Handy–Bessis bounds for the well 0.1x⁶ + 3x⁴ + x³ + 4x² − x

A particle on the whole line has H = p² + V, with V = 0.1x⁶ + 3x⁴ + x³ + 4x² − x and ħ = 2m = 1. Bound the lowest level, E₀.

Bounds, including derived ones, are rounded outwards (lower ones down, upper ones up). Widths come from the printed numbers.

The lowest state has no node, so μₜ = ∫xᵗψ dx are the moments of a positive measure. For a test function h, (H − E)h = R with
  R = −h″ + (0.1x⁶ + 3x⁴ + x³ + 4x² − x − E)h.
At E = E₀, ∫Rψ dx = 0. Taking h = xᵗ gives
  0.1μₜ₊₆ + 3μₜ₊₄ + μₜ₊₃ + 4μₜ₊₂ − μₜ₊₁ − Eμₜ − t(t − 1)μₜ₋₂ = 0
With μ₀ = 1, in terms of E, μ₁, μ₂, μ₃, μ₄ and μ₅,
  μ₆ = 10E + 10μ₁ − 40μ₂ − 10μ₃ − 30μ₄
  μ₇ = 10Eμ₁ + 10μ₂ − 40μ₃ − 10μ₄ − 30μ₅
  μ₈ = 20 − 300E − 300μ₁ + 1200μ₂ + 10Eμ₂ + 310μ₃ + 860μ₄ − 10μ₅
  μ₉ = −100E − 40μ₁ − 300Eμ₁ + 100μ₂ + 1300μ₃ + 10Eμ₃ + 610μ₄ + 860μ₅

Their Hankel matrix must be positive. For instance,
  μ₄μ₆ − μ₅² = 10Eμ₄ + 10μ₁μ₄ − 40μ₂μ₄ − 10μ₃μ₄ − 30μ₄² − μ₅² ≥ 0
Where that fails, some h has R > 0, which the integral above forbids at E₀. At E = 1.5,
  h = x⁴ − 3x² + 3.5
  h″ = 12x² − 6
  R = 0.1x¹⁰ + 2.7x⁸ + x⁷ − 4.65x⁶ − 4x⁵ − 3x⁴ + 6.5x³ + 6.5x² − 3.5x + 0.75
R is positive, with minimum 0.35 at x ≈ 0.214. As h > 0 too, the local energy E + R/h exceeds E, and E₀ > 1.5 (Barta).
At E = 2.8,
  h = x⁶ − 0.5x⁵ − 6x⁴ + 1.5x³ + 13.7x² − 1.3x − 10.5
  h″ = 30x⁴ − 10x³ − 72x² + 9x + 27.4
  R = 0.1x¹² − 0.05x¹¹ + 2.4x¹⁰ − 0.35x⁹ − 13.13x⁸ − 4.63x⁷ + 15.25x⁶ + 23.2x⁵ + 7.3x⁴ − 23.6x³ − 7.06x² + 5.14x + 2
R is positive, with minimum 0.33 at x ≈ −0.391. Here h changes sign at x ≈ −1.20 and 1.28. Kept only where h < 0, so that hR < 0, the test function is a trial state of energy below E, so E₀ < 2.8.
The table has the best bounds found as more moments are used, each with an exactly checked h. Diagonalization guides the search for E. The interval's width is relative to the first excitation energy, E₁ − E₀ ≈ 5.38.

moments up to | matrix size | E₀ | width | seconds
x⁶ | 4 | ≥ −0.1 | — | 0.02
x⁸ | 5 | ≥ −0.1 | — | 0.02
x¹⁰ | 6 | ≥ 1.7 | — | 0.02
x¹² | 7 | [1.7, 2.70] | 0.19 | 0.03
x¹⁴ | 8 | [2.29, 2.60] | 0.058 | 0.03
x¹⁶ | 9 | [2.359, 2.45] | 0.017 | 0.04
x²⁰ | 11 | [2.3855, 2.400] | 0.0027 | 0.06
x²⁴ | 13 | [2.38819, 2.38905] | 1.6×10⁻⁴ | 0.1
x²⁸ | 15 | [2.38849, 2.388615] | 2.3×10⁻⁵ | 0.2
x³² | 17 | [2.388578, 2.3885880] | 1.9×10⁻⁶ | 0.2
x⁴⁰ | 21 | [2.38858513, 2.38858523] | 1.9×10⁻⁸ | 0.4

Any positive factor may multiply both the measure and the test function, which changes the recursion. With moments up to x¹⁴, and factors scaled to the diagonalized state's size:

factor | E₀ | width
exp(−0.6x²) | [2.33, 2.400] | 0.013
exp(−1.4x²) | [2.3877, 2.400] | 0.0023
exp(−3x²) | [2.28, 2.46] | 0.033
exp(−0.5x⁴) | ≤ 2.59 | —
exp(−1.3x⁴) | ≤ 2.48 | —
exp(−3x⁴) | ≤ 2.74 | —

With the factor exp(−1.4x²),
  R = −h″ + 5.6xh′ + (0.1x⁶ + 3x⁴ + x³ − 3.84x² − x + 2.8 − E)h
  0.1μₜ₊₆ + 3μₜ₊₄ + μₜ₊₃ − 3.84μₜ₊₂ − μₜ₊₁ + [2.8(2t + 1) − E]μₜ − t(t − 1)μₜ₋₂ = 0
At E = 2.34,
  h = x⁶ − 10x⁴ − 3x³ + 18x² + 10.4x + 79
  h′ = 6x⁵ − 40x³ − 9x² + 36x + 10.4
  h″ = 30x⁴ − 120x² − 18x + 36
  R = 0.1x¹² + 2x¹⁰ + 0.7x⁹ − 32.04x⁸ − 18.96x⁷ + 131.36x⁶ + 70.72x⁵ − 77.32x⁴ − 30.716x³ + 16.12x² + 2.024x + 0.34
R is positive, with minimum 0.28 at x ≈ −0.0557. Also h > 0, so E₀ > 2.34.
At E = 2.42,
  h = x⁴ + 0.4x³ − 1.33x² − 0.8x − 6.7
  h′ = 4x³ + 1.2x² − 2.66x − 0.8
  h″ = 12x² + 2.4x − 2.66
  R = 0.1x¹⁰ + 0.04x⁹ + 2.867x⁸ + 2.12x⁷ − 8.1x⁶ − 6.266x⁵ + 6.5872x⁴ + 4.574x³ − 0.8734x² − 0.484x + 0.114
R is positive, with minimum 0.025 at x ≈ 0.223. Here h changes sign at x ≈ −1.88 and 1.78, so E₀ < 2.42.

moments up to | E₀ with this factor | width | seconds
x⁶ | ≥ 1.2 | — | 0.02
x⁸ | [2.18, 3.3] | 0.21 | 0.02
x¹⁰ | [2.18, 2.414] | 0.043 | 0.04
x¹² | [2.355, 2.402] | 0.0087 | 0.05
x¹⁴ | [2.3877, 2.400] | 0.0023 | 0.05
x¹⁶ | [2.3877, 2.3895] | 3.3×10⁻⁴ | 0.07
x²⁰ | [2.388572, 2.38868] | 2.0×10⁻⁵ | 0.1
x²⁴ | [2.388579, 2.38858566] | 1.2×10⁻⁶ | 0.1
x²⁸ | [2.38858508, 2.38858540] | 5.9×10⁻⁸ | 0.1

Together, these bounds put E₀ in [2.38858513, 2.38858523].

Perturbation theory about the oscillator 7.84x², whose lowest state is exp(−1.4x²), multiplies that state by 1 + h₁ + h₂ + …, with
  h₁ = (151200x + 256959x² − 78400x³ − 181650x⁴ − 3920x⁶)/1317120
Its partial sums, of the terms as rounded, compare with the best bounds on E₀ as follows.

order | energy term | sum | (sum − nearer bound)/(E₁ − E₀)
0 and 1 | ≈ 2.409817 | 2.409817 | 0.0039
2 | ≈ −0.021873 | 2.387944 | −1.2×10⁻⁴
3 | ≈ 0.002042 | 2.389986 | 2.6×10⁻⁴
4 | ≈ −0.002915 | 2.387071 | −2.8×10⁻⁴
5 | ≈ 0.003601 | 2.390672 | 3.9×10⁻⁴
6 | ≈ −0.005570 | 2.385102 | −6.5×10⁻⁴

Let E* be the lowest level for V = 0.1x⁶ + 3x⁴ + x³ + 2x² − x. With test functions exp(−1.4x²) h,
  R = −h″ + 5.6xh′ + (0.1x⁶ + 3x⁴ + x³ − 5.84x² − x + 2.8 − E)h
  0.1μₜ₊₆ + 3μₜ₊₄ + μₜ₊₃ − 5.84μₜ₊₂ − μₜ₊₁ + [2.8(2t + 1) − E]μₜ − t(t − 1)μₜ₋₂ = 0
  μ₆ = −28 + 10E + 10μ₁ + 58.4μ₂ − 10μ₃ − 30μ₄
  μ₇ = −84μ₁ + 10Eμ₁ + 10μ₂ + 58.4μ₃ − 10μ₄ − 30μ₅
  μ₈ = 860 − 300E − 300μ₁ − 1892μ₂ + 10Eμ₂ + 310μ₃ + 958.4μ₄ − 10μ₅
At E = 1.8,
  h = x² + 0.33x + 2.1
  h′ = 2x + 0.33
  h″ = 2
  R = 0.1x⁸ + 0.033x⁷ + 3.21x⁶ + 1.99x⁵ + 0.79x⁴ − 0.8272x³ − 0.394x² + 0.078x + 0.1
R is positive, with minimum 0.067 at x ≈ −0.328. Also h > 0, so E* > 1.8.
At E = 2.1,
  h = x⁴ + 0.3x³ − 2.2x² − 0.75x − 6
  h′ = 4x³ + 0.9x² − 4.4x − 0.75
  h″ = 12x² + 1.8x − 4.4
  R = 0.1x¹⁰ + 0.03x⁹ + 2.78x⁸ + 1.825x⁷ − 12.74x⁶ − 7.202x⁵ + 16.898x⁴ + 5.83x³ − 2.39x² − 0.525x + 0.2
R is positive, with minimum 0.065 at x ≈ 0.232. Here h changes sign at x ≈ −1.99 and 1.91, so E* < 2.1.
Moments up to x²⁸ put E* in [1.99210013, 1.9921008], and E* − E₀ in [−0.39648510, −0.39648433].